Spin conditions in density-matrix bounds: the thioformaldehyde radical anion (H₂CS⁻), (9e, 8o)

The model geometry is planar C2v, with these bond lengths in Å: C–S 1.71; each C–H 1.10. Angle: H1–C–H2 115°. H is the Coulomb Hamiltonian of 9 electrons in the 8 natural orbitals of a ²B₁ CASSCF/def2-SVP solution, with 8 inner orbitals (5 a₁, 1 b₁, 2 b₂) kept full. This finite model is defined by its integrals in double precision, and its lower bounds say nothing about the continuum.

Orbitals (C2v labels; main atomic weights):
1 (b₁): π(C–S); S 3p 72%, C 2p 28%
2 (a₁): σ(C–S, C–H); C 2s 46%, H 1s 41%
3 (b₂): σ(C–H); C 2p 51%, H 1s 49%
4 (a₁): σ(C–S); S 3p 46%, C 2p 42%
5 (b₁): π*(C–S); C 2p 70%, S 3p 27%
6 (a₁): σ*(C–S); S 3p 39%, C 2s 32%
7 (a₁): σ*(C–H); H 1s 45%, C 2p 30%
8 (b₂): σ*(C–H); H 1s 48%, C 2p 42%

The determinant Φ with occupations |22221000⟩ and unpaired spins up lies at −436.3449 hartree. E is H's lowest doublet eigenvalue, in millihartree (mEh) from there, and −E will be called the correlation energy. How much does each way of imposing the spin tighten the lower bound, and can the bounds order the doublet and the quartet of this H?

Energy bounds are rounded outwards (lower ones down, upper ones up). The gaps and percentages that follow come from the printed numbers.

⟨H⟩ is linear in the one- and two-electron density matrices (the moments), so its minimum under conditions that every state obeys is a lower bound, here certified in interval arithmetic. The minimizing moments are called the optimum. With annihilators a, occupations n = a†a and their total N, ⟨B†B⟩ ≥ 0 for any linear combination B of monomials aa (D), a†a† (Q) or a†a (G). For aaa (T1) or a†aa (T2), the three-electron terms cancel in ⟨B†B + BB†⟩ ≥ 0. T2′ is ⟨B†B + CC†⟩ ≥ 0, where C is of type a†aa and B adds single annihilators to it.

Full CI (588 ²B₁ functions) gives a state Ψ with the leading weights |22221000⟩ 0.957, |12212100⟩ 0.0082, |22201200⟩ 0.0043, |21121011⟩ 0.0042, |22021002⟩ 0.0039, |21121101⟩ 0.0025 and occupations 1.988, 1.981, 1.976, 1.971, 1.011, 0.030, 0.022, 0.021. Ψ proves E ≤ −69.554 and is numerically exact, so a lower bound's gap to that is its own slack. The lowest quartet (⁴A₁, led by |12221100⟩ 0.962, |12211200⟩ 0.0068) is at most 333.796 and the lowest sextet (⁶A₁, led by |12121101⟩ 0.550, |12211110⟩ 0.253) is at most 948.3.

With only ⟨X(N − 9)⟩ = 0, for X = 1 or a†a, every spin is admitted. ⟨X(S_z − 1/2)⟩ = 0 admits every S ≥ 1/2. ⟨S²⟩ = 3/4 can also be put on spin-averaged moments. One can also fix ⟨S²⟩ together with any S_z of the doublet. In the top component, S_z = 1/2, which is Ψ's and has 5 ↑ and 4 ↓ electrons, ⟨S₋S₊⟩ = 3/4 − 1/2×3/2 = 0, so ⟨XS₊⟩ = 0 as well.

Lower bounds on E, with gaps over the correlation energy:
imposed | moments | DQG | DQG+T1 | DQG+T1+T2′ | seconds | ⟨S²⟩ at DQG
no spin | 352 | −84.57 (22%) | −75.14 (8.0%) | −69.978 (0.61%) | 0.09/0.2/1.4 | 0.73
S², averaged | 352 | −84.47 (21%) | −74.43 (7.0%) | −69.971 (0.60%) | 0.09/0.2/1.4 | 0.75
S_z = 1/2 alone | 876 | −78.47 (13%) | −72.10 (3.7%) | −69.782 (0.33%) | 0.5/1/6.7 | 0.75
S², S_z = 1/2, S₊ | 876 | −78.29 (13%) | −72.05 (3.6%) | −69.777 (0.32%) | 0.5/0.9/7.1 | 0.75

The top component closes 41% of the averaged DQG gap.

Even in the top component, the DQG optimum violates T1, for example on orbitals 2 [σ(C–S, C–H)], 3 [σ(C–H)], 6 [σ*(C–S)] and 7, 8 [σ*(C–H)]. Take B₁ = a₇↑a₆↑a₂↑ and B₂ = a₈↑a₇↑a₃↑ (braces are anticommutators).
rounded mean of | Ψ | DQG
{B₁†, B₁} = n₂↑n₆↑n₇↑ + (1−n₂↑)(1−n₆↑)(1−n₇↑) = 1 − n₂↑ − n₆↑ − n₇↑ + n₂↑n₆↑ + n₂↑n₇↑ + n₆↑n₇↑ | 0.0016 | 0.0017
{B₂†, B₂} = n₃↑n₇↑n₈↑ + (1−n₃↑)(1−n₇↑)(1−n₈↑) | 0.0009 | −0.0003
{B₁†, B₂} = −[n₇↑ + (1−n₇↑)]a†₂↑a†₆↑a₈↑a₃↑ = −a†₂↑a†₆↑a₈↑a₃↑ | 0.0012 | 0.0018
The last column's −0.0003 for B₂ is already impossible, and the cross term makes it worse. For B = B₁ − B₂, ⟨B†B + BB†⟩ = 0.0017 − 0.0003 − 2×0.0018 = −0.0022, against 0.0001 in Ψ. Alone, this 2×2 block gives E ≥ −78.26, closing 0.3% of the gap.

There too, the DQG optimum violates T2, for example on orbitals 1 [π(C–S)], 5 [π*(C–S)] and 6 [σ*(C–S)]. Take B₁ = a†₁↑a₆↓a₅↓ and B₂ = a†₆↑a₅↓a₁↓.
rounded mean of | Ψ | DQG
{B₁†, B₁} = (1−n₁↑)n₅↓n₆↓ + n₁↑(1−n₅↓)(1−n₆↓) = n₁↑ − n₁↑n₅↓ − n₁↑n₆↓ + n₅↓n₆↓ | 0.9764 | 0.9767
{B₂†, B₂} = n₁↓n₅↓(1−n₆↑) + (1−n₁↓)(1−n₅↓)n₆↑ | 0.0020 | 0.0000
{B₁†, B₂} = [n₅↓ + (1−n₅↓)]a†₆↑a†₆↓a₁↓a₁↑ = a†₆↑a†₆↓a₁↓a₁↑ | −0.0215 | −0.0309
In the last column B₂ has a mean square of about zero, which by Cauchy–Schwarz leaves no room for such a cross term. For B = B₁ + 20B₂, ⟨B†B + BB†⟩ = 0.9767 + 400×0.0000 − 40×0.0309 = −0.2593, against 0.9164 in Ψ. Alone, this 2×2 block gains next to nothing.

With averaged moments, the DQG optimum violates T1, for example on orbitals 2 [σ(C–S, C–H)], 3 [σ(C–H)], 4 [σ(C–S)] and 7, 8 [σ*(C–H)]. Take B₁ = a₈↑a₄↑a₂↑ and B₂ = a₇↑a₃↑a₂↑.
rounded mean of | averaged Ψ | DQG
{B₁†, B₁} = n₂↑n₄↑n₈↑ + (1−n₂↑)(1−n₄↑)(1−n₈↑) = 1 − n₂↑ − n₄↑ − n₈↑ + n₂↑n₄↑ + n₂↑n₈↑ + n₄↑n₈↑ | 0.0080 | 0.0069
{B₂†, B₂} = n₂↑n₃↑n₇↑ + (1−n₂↑)(1−n₃↑)(1−n₇↑) | 0.0039 | 0.0023
{B₁†, B₂} = [n₂↑ + (1−n₂↑)]a†₄↑a†₈↑a₇↑a₃↑ = a†₄↑a†₈↑a₇↑a₃↑ | −0.0047 | −0.0061
In the last column the cross term's size exceeds the Cauchy–Schwarz limit √(0.0069×0.0023) = 0.0040. For B = B₁ + B₂, ⟨B†B + BB†⟩ = 0.0069 + 0.0023 − 2×0.0061 = −0.0030, against 0.0025 in the averaged Ψ.

The quartet is bounded with averaged moments and ⟨S²⟩ = 15/4. With the top component's bounds and the two trial energies, that encloses its height above the doublet.
conditions | quartet ≥ | at least | at most
DQG | 222.1 | 222.1 − (−69.554) = 291.654 | 333.796 − (−78.29) = 412.086
DQG+T1 | 248.8 | 248.8 − (−69.554) = 318.354 | 333.796 − (−72.05) = 405.846
DQG+T1+T2′ | 254.3 | 254.3 − (−69.554) = 323.854 | 333.796 − (−69.777) = 403.573
DQG proves that the doublet is the lower of the two in these orbitals, and the last rung pins the splitting to a width of 79.719, or 20% of the trial energies' difference.